Which solvable potential comes closest to the Cornell potential for bottomonium?

In the continuum in three dimensions, H = −0.2∇² + V(r), in GeV and GeV⁻¹, for two quarks of mass 5, with V(r) = −0.6/r + 0.15r. With n radial nodes, bound the levels (n = 0, ℓ = 3), (n = 1, ℓ = 2), (n = 0, ℓ = 4) and (n = 0, ℓ = 6) by pointwise comparison with solvable potentials. Errors, in brackets, are relative to the kinetic energy.

Bounds are rounded outwards (lower ones down, upper ones up). Errors and the gap come from the printed numbers.

Let U be V plus the centrifugal term. If U − W ≥ c everywhere, min–max puts each level above c plus W's level, and U − W ≤ c puts it below. Each c is proved in interval arithmetic, for rounded parameters. Only some of the forms tried are listed. On each side the last is the best, leaving aside any that barely improves on a simpler one. Errors are measured from the middle of the node count's interval.

For n = 0, ℓ = 3, U = −0.6/r + 0.15r + 2.4/r², and a validated node count gives 0.64975 < E < 0.64976, with a kinetic energy near 0.347.
- The Coulomb form, W = 0.2[s(s − 1)/r² − b/r], has the level 0.2[−b²/(2n + 2s)²]. With s = 4 and b = 10.3: W = 2.4/r² − 2.06/r and U − W ≥ 0.9359, tightest at r ≈ 3.1. Adding 0.2[−(10.3/8)²] ≈ −0.3315 gives E ≥ 0.604 (13%).
- The Pöschl–Teller form, W = 0.2[α²s(s − 1)/sinh²(αr) − α²b(b + 1) sech²(αr)], has the level 0.2[−α²(b − s − 2n)²] if b > s + 2n. With α = 0.18, s = 3.43 and b = 13.1: W = 0.054010152/sinh²(0.18r) − 1.1969208 sech²(0.18r) and U − W ≥ 1.25321, tightest at r ≈ 2.3 and 4.1. Adding 0.2[−(0.18·9.67)²] ≈ −0.60594 gives E ≥ 0.6472 (0.74%).
- From below, the search found no gain from moving s away from 4 in the Coulomb form.
- The oscillator form, W = 0.2[s(s − 1)/r² + b²r²], has the level 0.2[b(4n + 2s + 1)]. With s = 4 and b = 0.384: W = 2.4/r² + 0.0294912r² and U − W ≤ −0.0073, tightest at r ≈ 3.4. Adding 0.2[0.384·9] ≈ 0.6912 gives E ≤ 0.684 (9.9%).
- The trigonometric Rosen–Morse form, W = 0.2[s(s − 1)α²/sin²(αr) − bα cot(αr)], has the level 0.2[−b²/(2n + 2s)² + α²(n + s)²] inside a wall at π/α. With α = 0.3, s = 4.65 and b = 9.41: W = 0.305505/sin²(0.3r) − 0.5646 cot(0.3r) and U − W ≤ 0.46794, tightest at r ≈ 2.2 and 4.0. Adding 0.2[1.395² − (9.41/9.3)²] ≈ 0.18445 gives E ≤ 0.6524 (0.76%).
- From above, the search found no gain from moving s away from 4 in the oscillator form.
The gap is 1.5%. This is how far the two best curves lie from U:
r | 1.7 | 2.4 | 3.3 | 4.2 | 5.3
probability inside r | 2% | 15% | 52% | 84% | 98%
Pöschl–Teller, below | 0.01165 | 0.00006 | 0.00127 | 0.00023 | 0.00849
trigonometric Rosen–Morse, above | 0.00799 | 0.00019 | 0.00092 | 0.00041 | 0.01717

For n = 1, ℓ = 2, U = −0.6/r + 0.15r + 1.2/r², and a validated node count gives 0.73779 < E < 0.73780, with a kinetic energy near 0.382.
- Coulomb, with s = 3 and b = 10.3: W = 1.2/r² − 2.06/r and U − W ≥ 0.9359, tightest at r ≈ 3.1. Adding 0.2[−(10.3/8)²] ≈ −0.3315 gives E ≥ 0.604 (35%).
- Pöschl–Teller, with α = 0.2, s = 2.46 and b = 11.9: W = 0.0287328/sinh²(0.2r) − 1.22808 sech²(0.2r) and U − W ≥ 1.17143, tightest at r ≈ 1.5 and 4.6. Adding 0.2[−(0.2·7.44)²] ≈ −0.44283 gives E ≥ 0.7286 (2.4%).
- Oscillator, with s = 3 and b = 0.339: W = 1.2/r² + 0.0229842r² and U − W ≤ 0.0824, tightest at r ≈ 4.1. Adding 0.2[0.339·11] ≈ 0.7458 gives E ≤ 0.829 (24%).
- Trigonometric Rosen–Morse, with α = 0.31, s = 3.62 and b = 8.54: W = 0.182290168/sin²(0.31r) − 0.52948 cot(0.31r) and U − W ≤ 0.50753, tightest at r ≈ 1.6 and 4.7. Adding 0.2[1.4322² − (8.54/9.24)²] ≈ 0.23939 gives E ≤ 0.7470 (2.4%).

For n = 0, ℓ = 4, U = −0.6/r + 0.15r + 4/r², and a validated node count gives 0.80079 < E < 0.80080, with a kinetic energy near 0.375.
- Coulomb, with s = 5 and b = 13.3: W = 4/r² − 2.66/r and U − W ≥ 1.1117, tightest at r ≈ 3.7. Adding 0.2[−(13.3/10)²] ≈ −0.3538 gives E ≥ 0.757 (12%).
- Pöschl–Teller, with α = 0.15, s = 4.43 and b = 17: W = 0.06837705/sinh²(0.15r) − 1.377 sech²(0.15r) and U − W ≥ 1.51026, tightest at r ≈ 2.8 and 4.8. Adding 0.2[−(0.15·12.57)²] ≈ −0.71102 gives E ≥ 0.7992 (0.43%).
- Oscillator, with s = 5 and b = 0.341: W = 4/r² + 0.0232562r² and U − W ≤ 0.078, tightest at r ≈ 4.0. Adding 0.2[0.341·11] ≈ 0.7502 gives E ≤ 0.829 (7.5%).
- Trigonometric Rosen–Morse, with α = 0.25, s = 5.97 and b = 13: W = 0.37088625/sin²(0.25r) − 0.65 cot(0.25r) and U − W ≤ 0.59439, tightest at r ≈ 4.7. Adding 0.2[1.4925² − (13/11.94)²] ≈ 0.20842 gives E ≤ 0.8029 (0.56%).

For n = 0, ℓ = 6, U = −0.6/r + 0.15r + 8.4/r², and a validated node count gives 1.05916 < E < 1.05917, with a kinetic energy near 0.437.
- Coulomb, with s = 7 and b = 20.5: W = 8.4/r² − 4.1/r and U − W ≥ 1.4491, tightest at r ≈ 4.8. Adding 0.2[−(20.5/14)²] ≈ −0.4288 gives E ≥ 1.020 (9.0%).
- Pöschl–Teller, with α = 0.11, s = 6.32 and b = 26.6: W = 0.081366208/sinh²(0.11r) − 1.7766672 sech²(0.11r) and U − W ≥ 2.05344, tightest at r ≈ 3.9. Adding 0.2[−(0.11·20.28)²] ≈ −0.99529 gives E ≥ 1.0581 (0.24%).
- Oscillator, with s = 7 and b = 0.291: W = 8.4/r² + 0.0169362r² and U − W ≤ 0.2069, tightest at r ≈ 5.1. Adding 0.2[0.291·15] ≈ 0.8730 gives E ≤ 1.080 (4.8%).
- Trigonometric Rosen–Morse, with α = 0.2, s = 8.42 and b = 19.5: W = 0.4998112/sin²(0.2r) − 0.78 cot(0.2r) and U − W ≤ 0.7614, tightest at r ≈ 3.8 and 5.7. Adding 0.2[1.684² − (19.5/16.84)²] ≈ 0.29900 gives E ≤ 1.0604 (0.28%).

By these comparisons, the step from (n = 0, ℓ = 3) up to (n = 1, ℓ = 2) is between 0.076 and 0.100, which proves their order.